A lower bound from overlapping impurity models for an 11-site piece of the triangular lattice in the Hubbard model

The sites, with one orbital each, lie on a triangular grid:

       1
 2   3   4
   5   6       7   8
         9  10  11

The 16 nearest-neighbour bonds are 2–3–4, 5–6, 7–8, 9–10–11, 1–3, 1–4, 2–5, 3–5, 3–6, 4–6, 6–9, 7–10, 7–11 and 8–11. The Hamiltonian is H = −t Σ hᵢⱼ + Σ εᵢnᵢ + U Σ nᵢ↑nᵢ↓, where hᵢⱼ = Σσ (c†ᵢσ cⱼσ + h.c.) hops along a bond. Here t = −1 and U = 4, so energies are in units of |t|. The site energy εᵢ is −3 on sites 1 and 2, and 0 elsewhere.

We bound E₀, the lowest energy of this finite lattice model with six electrons, by writing H as small impurity models plus free electrons.

Bounds are rounded outwards (lower ones down, upper ones up). Gaps and their percentages come from the printed numbers.

The one-electron levels are −3.707, −3.303, −1.952, −1.556, −1.068, −1, −0.258, 0.303, 0.895, 2.625 and 3.021, so six free electrons close a shell below a gap of 0.396. The best determinant found, which breaks spin symmetry with |n↑ − n↓| up to 0.82, gives −12.882 and a Lanczos vector of spin 1 over 27,225 determinants gives E₀ ≤ −13.456. The difference, 0.574, serves as the correlation energy.

Let P be the spin-summed density matrix of free electrons at a temperature τ. For τ = 2, the best of seven tried for single sites, the chemical potential is −2.96 and the occupations, each rounded from its full value, are 1.19, 1.09, 0.75, 0.66, 0.56, 0.55, 0.41, 0.33, 0.25, 0.12 and 0.10. In P, site i is tied to just one other orbital, its bath fᵢ ∝ Σ Pᵢⱼcⱼ over j ≠ i. Since 4n↑n↓ = 2(n − 1)² + 2(n − 1), we take from H, for each site, the two-orbital piece 2(nᵢ − 1)² − vΣσ(c†ᵢσfᵢσ + h.c.) + a(nᵢ − 1) + b(Σσ f†ᵢσfᵢσ − 1), with fᵢ normalized. What remains has no interaction, and the lowest energies of all the parts add up to a lower bound, although the fᵢ overlap. A piece's lowest energy is taken over all electron numbers. Below, fᵢ is row i of 100P, rounded and without its smallest entries, for the first of the equivalent sites; v, a and b are tuned; and the slack is the piece's mean in the symmetry-averaged trial state less its bound.

sites | fᵢ ∝ | v | a | b | energy ≥ | slack
1, 2 | −19c₃ − 19c₄ + 4c₆ + 2c₅ | 0.73 | 0.1 | 0.6 | −0.7976 | 0.078
3 | −19c₁ − 19c₂ − 11c₄ − 11c₅ − 11c₆ + 2c₉ | 0.41 | 2 | 0.21 | −0.5314 | 0.099
4, 5 | −19c₁ − 13c₆ − 11c₃ + 4c₅ + 2c₂ + 2c₉ | 0.16 | 2.06 | 0.07 | −0.2277 | 0.047
6 | −15c₉ − 13c₄ − 13c₅ − 11c₃ + 4c₁ + 4c₂ + 2c₁₀ | 0.73 | 2.27 | 0.42 | −1.0816 | 0.065
7, 11 | −13c₈ − 13c₁₀ − 11c₁₁ + 2c₉ | 0.29 | 2.35 | 0.23 | −0.5862 | 0.020
8 | −13c₇ − 13c₁₁ + 4c₁₀ | 0.72 | 2.77 | 0.37 | −1.3173 | 0.035
9 | −15c₆ − 15c₁₀ + 2c₃ + 2c₄ + 2c₅ + 2c₇ + 2c₁₁ | 0.76 | 2.91 | 0.38 | −1.4499 | 0.035
10 | −15c₉ − 13c₇ − 13c₁₁ + 4c₈ + 2c₆ | 0.89 | 2.62 | 0.51 | −1.4590 | 0.041

The 11 pieces add up to at least −9.0622. H's one-body matrix less theirs has eigenvalues e = −3.638, −3.360, −3.259, −3.255, −3.251, −3.176, −3.114, −3.033, −2.354, −1.901 and −0.938, and the remainder is Σ e(n − 1) over those orbitals, plus Σεᵢ + (U/2)(6 − 11) = −16. With 6 electrons Σ e(n − 1) is at least 10.764, so E₀ ≥ −16 + 10.764 − 9.0622 = −14.2982. The 11 pieces' slacks add up to 0.565, which is 67% of the 0.8422 between this and the upper bound. The pieces take so much hopping that the gap at the Fermi level shrinks from 0.396 to almost nothing in the remainder.

With P unrounded, τ sets how far the baths reach. A piece can also be a bond with its baths (orthogonalized to it and each other), any one-body terms and tuned shares of U. Each bound is found and verified in about 0.3 s for sites and 1.4 s for bonds, and gaps are shares of the correlation energy.

τ | neighbours' share of Σ Pᵢⱼ², i ≠ j | E₀ ≥ from 11 sites | gap | E₀ ≥ from 16 bonds | gap
0.1 | 65% | −14.548 | 190% | −14.152 | 121%
0.2 | 73% | −14.493 | 181% | −14.087 | 110%
0.3 | 78% | −14.451 | 173% | −14.056 | 105%
0.5 | 84% | −14.372 | 160% | −14.006 | 96%
0.7 | 87% | −14.314 | 149% | −13.983 | 92%
1 | 91% | −14.252 | 139% | −13.964 | 89%
2 | 97% | −14.227 | 134% | −13.969 | 89%

Without baths, the bounds and gaps are −15.589 (372%) for sites, −15.079 (283%) for bonds, −14.404 (165%) for triples and −14.035 (101%) for connected sets of four. At best, −13.964 ≤ E₀ ≤ −13.456. At other U, the best of those temperatures give:

U | best determinant | E₀ ≤ | τ | E₀ ≥ from sites | gap | τ | E₀ ≥ from bonds | gap
0.5 | −17.0584 | −17.0701 | 0.1 | −17.0939 | 203% | 0.2 | −17.0807 | 91%
1 | −16.2329 | −16.2805 | 0.2 | −16.3613 | 170% | 0.3 | −16.3161 | 75%
2 | −14.702 | −14.912 | 0.3 | −15.197 | 136% | 0.5 | −15.040 | 61%
8 | −12.585 | −12.888 | 2 | −13.879 | 327% | 2 | −13.510 | 205%